Rydberg blockade on a king's graph with vacancies (32 atoms), at detuning Δ = 1

32 atoms sit on a square grid of spacing 1 (dots are empty):
  1  2  3  4  5  6
  7  8  9 10 11 12
 13  . 14  . 15 16
 17 18 19 20 21  .
 22 23 24 25 26 27
 28 29 30  . 31 32
A radius of 1.6 blockades 84 pairs. No such pair may be doubly excited. In units of half the Rabi frequency, H = −Σ σˣᵢ − Δk on the allowed configurations, where k counts excited atoms and Δ = 1. Bound the lowest energy E₀.

Bounds, including those on Hψ/ψ, ⟨k⟩ and the cliques' levels, are rounded outwards (lower ones down, upper ones up). Widths come from the printed bounds.

Keeping the blockade only inside the cliques {1,2,7,8}, {3,4,9,10}, {5,6,11,12}, {13,17,18}, {14,19,20}, {15,16,21}, {22,23,28,29}, {24,25,30}, {26,27,31,32} enlarges the space, which can only lower the energy. Each clique is then a superatom whose drive grows as √size, with lowest level −(1 + √(1 + 4×4))/2 > −2.562 and −(1 + √(1 + 4×3))/2 > −2.303, so E₀ ≥ −5×2.562 − 4×2.303 = −22.022.

Off-diagonal elements are ≤ 0, so E₀ ≥ min Hψ/ψ for any ψ > 0 (Barta). The N(k) configurations with k excitations leave at most F(k) atoms free to be excited. Take ψ = 0.7ᵏ. Then Hψ/ψ (last column) is lowest for an excited set that leaves the most free:
k | N | such a set | its free atoms | F | −k/0.7 − k − 0.7F ≥
0 | 1 | {} | {1…32} | 32 | −22.4
1 | 32 | {1} | {3,4,5,6,9…32} | 28 | −22.03
2 | 412 | {1,13} | {3,4,5,6,9,10,11,12,14,15,16,19…32} | 25 | −22.36
3 | 2765 | {17,28,30} | {1…12,14,15,16,19,20,21,26,27,31,32} | 22 | −22.69
4 | 10,508 | {17,19,28,30} | {1…12,15,16,21,26,27,31,32} | 19 | −23.02
5 | 23,146 | {1,13,19,22,30} | {3,4,5,6,9,10,11,12,15,16,21,26,27,31,32} | 15 | −22.65
6 | 29,333 | {6,16,17,19,28,30} | {1,2,3,4,7,8,9,10,26,27,31,32} | 12 | −22.98
7 | 20,545 | {1,6,13,16,19,22,30} | {3,4,9,10,26,27,31,32} | 8 | −22.6
8 | 7220 | {1,3,5,13,14,15,22,24} | {26,27,31,32} | 4 | −22.23
9 | 976 | {1,3,5,13,14,15,22,24,26} | {} | 0 | −21.86
So this ψ gives E₀ ≥ −23.02. From above, ψ = 0.7ᵏ weights the rows by N×0.49ᵏ ≈ 1, 15.7, 98.9, 325, 606, 654, 406, 139, 24.0, 1.59. The unrounded weights give ⟨k⟩ ≥ 4.622, so E₀ ≤ −(1 + 2/0.7)⟨k⟩ ≤ −17.82.

Now let ψ be any function of k. Barta gives E₀ ≥ −22.71 if every ratio r(k) = ψ(k+1)/ψ(k) has F(k)r(k) ≤ 22.71 − k − k/r(k−1). Rounding each down:
  r(0) = 22.71/32 → 0.7096
  r(1) = (22.71 − 1 − 1/0.7096)/28 → 0.725
  r(2) = (22.71 − 2 − 2/0.725)/25 → 0.718
  r(3) = (22.71 − 3 − 3/0.718)/22 → 0.7059
  r(4) = (22.71 − 4 − 4/0.7059)/19 → 0.6864
  r(5) = (22.71 − 5 − 5/0.6864)/15 → 0.695
  r(6) = (22.71 − 6 − 6/0.695)/12 → 0.673
  r(7) = (22.71 − 7 − 7/0.673)/8 → 0.6636
  r(8) = (22.71 − 8 − 8/0.6636)/4 → 0.6636
and finally 22.71 − 9 − 9/0.6636 ≈ 0.15 ≥ 0. This is a tridiagonal eigenproblem with squared off-diagonals (k+1)F(k) = 32, 56, 75, 88, 95, 90, 84, 64, 36. Rayleigh's upper bound replaces F(k) by its mean (k+1)N(k+1)/N(k), giving 32, 2²×412/32 ≈ 51.5, 3²×2765/412 ≈ 60.4, 4²×10508/2765 ≈ 60.8, 5²×23146/10508 ≈ 55.1, 6²×29333/23146 ≈ 45.6, 7²×20545/29333 ≈ 34.3, 8²×7220/20545 ≈ 22.5, 9²×976/7220 ≈ 10.9.

Barta's and Rayleigh's bounds, each optimized separately, with parameters counted after symmetry and widths relative to the 9.796 that driving provably gains below −9:
  ψ(k), from the two tridiagonal eigenvalues (9 parameters): [−22.7067, −17.8950], 49%
  a factor per excited atom (32 parameters, 0.8 s): [−21.8595, −18.6582], 33%
  × a function of k (40 parameters, 3 s): [−21.1422, −18.6692], 25%
  × a factor per free atom (68 parameters, 8 s): [−19.5006, −18.7795], 7.4%
  eigenvector (all 94,938 configurations, 0.4 s): [−18.7961, −18.7960]

Eigenvectors also give E₀ ≥ −17.4958 at Δ = 0.75 and −20.2044 at 1.25. By concavity in Δ, the ground state's ⟨k⟩ lies between 4(18.796 − 17.4958) = 5.2008 and 4(20.2044 − 18.796) = 5.6336.